A one-dimensional cluster A₂BC with contact forces

The real line holds two bosons A of mass 2, one particle B of mass 2 and one particle C of mass 9. H = Σpᵢ²/2mᵢ + Σgᵢⱼδ(xᵢ − xⱼ) over six pairs (ħ = 1), where g(AA) = −1, g(AB) = −2, g(AC) = 0 and g(BC) = −1. Is A₂BC stable, and where is the bottom E of its spectrum?

Decimal bounds, including those on the margin of stability, are rounded outwards (lower ones down, upper ones up). Percentages come from the printed bounds.

A pair of reduced mass μ has the cusp exp(−κ|x|), with κ = −μg: κ(AA) = 1 × 1 = 1, κ(AB) = 2 × 1 = 2, κ(AC) = 0 × 18/11 = 0 and κ(BC) = 1 × 18/11 = 18/11. So A₂ is bound at −½ × 1 × 1 = −1/2, AB is bound at −½ × 2 × 2 = −2 and BC is bound at −½ × 18/11 × 1 = −9/11.

Hall–Post: the internal kinetic energy is the sum of the pairs' relative ones with weights (mᵢ + mⱼ)/15, and each weight divides that pair's energy. That gives E ≥ −(1/2)/(4/15) − 2 × 2/(4/15) − (9/11)/(11/15) = −17415/968 ≥ −17.9908.

Barta: E is at least the least Hψ/ψ of any positive ψ. The product ψ of the six cusps cancels every δ, and decays in each gap at the rate a = Σκ of the pairs spanning it. With vᵢ = −∂ᵢ ln ψ/mᵢ, the six orderings up to reflection have
ordering | a | v | Hψ/ψ = −Σ½mv² | probability
AABC | 3, 4, 18/11 | −3/2, −1/2, 13/11, 2/11 | −9/4 − 1/4 − 169/121 − 18/121 = −89/22 | 3/10
AACB | 3, 4, 62/11 | −3/2, −1/2, −2/11, 31/11 | −9/4 − 1/4 − 18/121 − 961/121 = −233/22 | 27/310
ABAC | 3, 51/11, 18/11 | −3/2, −9/11, 3/2, 2/11 | −9/4 − 81/121 − 9/4 − 18/121 = −117/22 | 22/85
ABCA | 3, 51/11, 3 | −3/2, −9/11, 2/11, 3/2 | −9/4 − 81/121 − 18/121 − 9/4 = −117/22 | 12/85
ACAB | 3, 51/11, 62/11 | −3/2, −2/11, −1/2, 31/11 | −9/4 − 18/121 − 1/4 − 961/121 = −233/22 | 198/2635
BAAC | 62/11, 51/11, 18/11 | −31/11, 1/2, 3/2, 2/11 | −961/121 − 1/4 − 9/4 − 18/121 = −233/22 | 363/2635
The least value, in AACB, ACAB and BAAC, proves E ≥ −233/22 ≥ −10.5910. The probabilities go as 1/Πa, and averaging gives E ≤ −717/110 ≤ −6.5181.

The v need not be a gradient. Squaring ∂ᵢ + mᵢvᵢ proves E ≥ −max Σ½mv² whenever the separation speeds of two neighbours, before and after their exchange, add up to at least −2g: 2 for AA, 4 for AB, 0 for AC and 2 for BC. The optimum rounds to this, with v reversed and negated in mirror images.
ordering | v | Σ½mv²
AABC | −2.04, −1.04, 0.89, 0.48 | 7.0721
AACB | −1.33, −0.33, −0.14, 2.27 | 7.1189
ABAC | −2.07, −0.6, 1.47, 0.27 | 7.13385
ABCA | −2.01, −0.72, 0.28, 1.48 | 7.1017
ACAB | −1.17, −0.18, −0.37, 2.34 | 7.1272
BAAC | −2.33, 0.2, 1.2, 0.21 | 7.10735
In ABAC, for instance, AB has 1.47 + 2.53 = 4 with BAAC, BA has 2.07 + 1.93 = 4 with AABC and AC has −1.2 + 1.2 = 0 with ABCA. Hence E ≥ −7.13385.

For an upper bound, let the rate in a gap depend freely on the two groups that it separates: a = 3.5 for A–ABC, 5 for B–A₂C, 2.6 for C–A₂B, 4.8 for A₂–BC and 4.9 for AB–AC.
ordering | probability | v | Σ½mv² | contacts Σga
AABC | 0.2261 | −1.75, −0.65, 1.1, 13/45 | 5.071 | −3.5 − 9.6 − 2.6 = −15.7
AACB | 0.1176 | −1.75, −0.65, −1/45, 2.5 | 9.737 | −3.5 − 5 = −8.5
ABAC | 0.2215 | −1.75, −0.7, 1.15, 13/45 | 5.251 | −7 − 9.8 = −16.8
ABCA | 0.1645 | −1.75, −0.7, 7/45, 1.75 | 6.724 | −7 − 4.9 = −11.9
ACAB | 0.1152 | −1.75, −7/45, −0.05, 2.5 | 9.424 | −10
BAAC | 0.1551 | −2.5, 0.05, 1.15, 13/45 | 7.951 | −10 − 4.9 = −14.9
The unrounded entries give E ≤ −6.8119, and sums of 3, 8 and 24 such functions, with identical particles told apart and then symmetrized, give −6.8629, −6.9027 and −6.9131 (1.6 s).

Against E ≤ −6.9131, relative gaps are 160% for Hall–Post, 53% for Barta and 2.9% for the unrounded v, whose bound is −7.1103 (20 ms). Uncertified, the optimum's multipliers (and the trial state) give probability 0.170 (0.206) to AABC, 0.196 (0.203) to ABAC and 0.160 (0.175) to ABCA, the trial state's three likeliest orderings, while ⟨δ⟩ is 1.87 (1.93) for AA, 2.50 (2.45) for AB, 1.34 (1.49) for AC and 2.36 (2.11) for BC.

The same bound on the fragments gives thresholds of at least −5.7456 for C + A₂B, at least −3.1327 for A + ABC, −2 for AB + AC, −29/22 for A₂ + BC and at least −0.5001 for B + A₂C. So A₂BC is stable, by at least 1.1675, or about 17% of |E|.